A one-dimensional cluster A₂BC with contact forces

The real line holds two bosons A of mass 3, one particle B of mass 3 and one particle C of mass 1. H = Σpᵢ²/2mᵢ + Σgᵢⱼδ(xᵢ − xⱼ) over six pairs (ħ = 1), where g(AA) = −1, g(AB) = −2, g(AC) = −3 and g(BC) = −4. Is A₂BC stable, and where is the bottom E of its spectrum?

Decimal bounds, including those on the margin of stability, are rounded outwards (lower ones down, upper ones up). Percentages come from the printed bounds.

A pair of reduced mass μ has the cusp exp(−κ|x|), with κ = −μg: κ(AA) = 1 × 3/2 = 3/2, κ(AB) = 2 × 3/2 = 3, κ(AC) = 3 × 3/4 = 9/4 and κ(BC) = 4 × 3/4 = 3. So A₂ is bound at −½ × 3/2 × 1 = −3/4, AB is bound at −½ × 3 × 2 = −3, AC is bound at −½ × 9/4 × 3 = −27/8 and BC is bound at −½ × 3 × 4 = −6.

Hall–Post: the internal kinetic energy is the sum of the pairs' relative ones with weights (mᵢ + mⱼ)/10, and each weight divides that pair's energy. That gives E ≥ −(3/4)/(3/5) − 2 × 3/(3/5) − 2 × (27/8)/(2/5) − 6/(2/5) = −345/8 = −43.1250.

Barta: E is at least the least Hψ/ψ of any positive ψ. The product ψ of the six cusps cancels every δ, and decays in each gap at the rate a = Σκ of the pairs spanning it. With vᵢ = −∂ᵢ ln ψ/mᵢ, the six orderings up to reflection have
ordering | a | v | Hψ/ψ = −Σ½mv² | probability
AABC | 27/4, 21/2, 15/2 | −9/4, −5/4, 1, 15/2 | −243/32 − 75/32 − 3/2 − 225/8 = −633/16 | 117/680
AACB | 27/4, 21/2, 9 | −9/4, −5/4, 3/2, 3 | −243/32 − 75/32 − 9/8 − 27/2 = −393/16 | 39/272
ABAC | 27/4, 39/4, 15/2 | −9/4, −1, 3/4, 15/2 | −243/32 − 3/2 − 27/32 − 225/8 = −609/16 | 63/340
ABCA | 27/4, 39/4, 27/4 | −9/4, −1, 3, 9/4 | −243/32 − 3/2 − 9/2 − 243/32 = −339/16 | 7/34
ACAB | 27/4, 39/4, 9 | −9/4, −3, 1/4, 3 | −243/32 − 9/2 − 3/32 − 27/2 = −411/16 | 21/136
BAAC | 9, 39/4, 15/2 | −3, −1/4, 3/4, 15/2 | −27/2 − 3/32 − 27/32 − 225/8 = −681/16 | 189/1360
The least value, in BAAC, proves E ≥ −681/16 = −42.5625. The probabilities go as 1/Πa, and averaging gives E ≤ −172041/5440 ≤ −31.6251.

The v need not be a gradient. Squaring ∂ᵢ + mᵢvᵢ proves E ≥ −max Σ½mv² whenever the separation speeds of two neighbours, before and after their exchange, add up to at least −2g: 2 for AA, 4 for AB, 6 for AC and 8 for BC. The optimum rounds to this, with v reversed and negated in mirror images.
ordering | v | Σ½mv²
AABC | −2.13, −1.13, 1.05, 6.66 | 32.55225
AACB | −2.49, −1.49, 1.19, 3.58 | 32.56295
ABAC | −2.35, −0.84, 0.98, 6.6 | 32.56275
ABCA | −2.79, −1.25, 2.75, 3.13 | 32.4965
ACAB | −2.99, −2.62, 0.7, 3.16 | 32.55575
BAAC | −2.71, −0.22, 0.78, 6.41 | 32.5454
In ABAC, for instance, AB has 1.51 + 2.49 = 4 with BAAC, BA has 1.82 + 2.18 = 4 with AABC and AC has 5.62 + 0.38 = 6 with ABCA. Hence E ≥ −32.56295.

For an upper bound, let the rate in a gap depend freely on the two groups that it separates: a = 7.5 for A–ABC, 9.3 for B–A₂C, 6.8 for C–A₂B, 10.7 for A₂–BC and 10.2 for AB–AC.
ordering | probability | v | Σ½mv² | contacts Σga
AABC | 0.1871 | −2.5, −16/15, 1.3, 6.8 | 36.74 | −7.5 − 21.4 − 27.2 = −56.1
AACB | 0.1368 | −2.5, −16/15, 1.4, 3.1 | 26.48 | −7.5 − 32.1 − 37.2 = −76.8
ABAC | 0.1963 | −2.5, −0.9, 17/15, 6.8 | 35.64 | −15 − 20.4 − 20.4 = −55.8
ABCA | 0.1780 | −2.5, −0.9, 2.7, 2.5 | 23.61 | −15 − 40.8 − 22.5 = −78.3
ACAB | 0.1435 | −2.5, −2.7, 0.3, 3.1 | 27.57 | −22.5 − 30.6 − 18.6 = −71.7
BAAC | 0.1583 | −3.1, −0.3, 17/15, 6.8 | 39.60 | −18.6 − 10.2 − 20.4 = −49.2
The unrounded entries give E ≤ −32.0527, and sums of 3, 8 and 24 such functions, with identical particles told apart and then symmetrized, give −32.0931, −32.1712 and −32.1991 (1.2 s).

Against E ≤ −32.1991, relative gaps are 34% for Hall–Post, 32% for Barta and 1.1% for the unrounded v, whose bound is −32.5468 (20 ms). Uncertified, the optimum's multipliers (and the trial state) give probability 0.210 (0.200) to ABAC, 0.204 (0.192) to AABC and 0.182 (0.166) to BAAC, the trial state's three likeliest orderings, while ⟨δ⟩ is 3.85 (4.01) for AA, 4.71 (4.79) for AB, 4.06 (3.93) for AC and 4.51 (4.40) for BC.

The same bound on the fragments gives thresholds of at least −16.7434 for A + ABC, at least −10.0834 for B + A₂C, at least −8.6184 for C + A₂B, −27/4 for A₂ + BC and −51/8 for AB + AC. So A₂BC is stable, by at least 15.4557, or about 48% of |E|.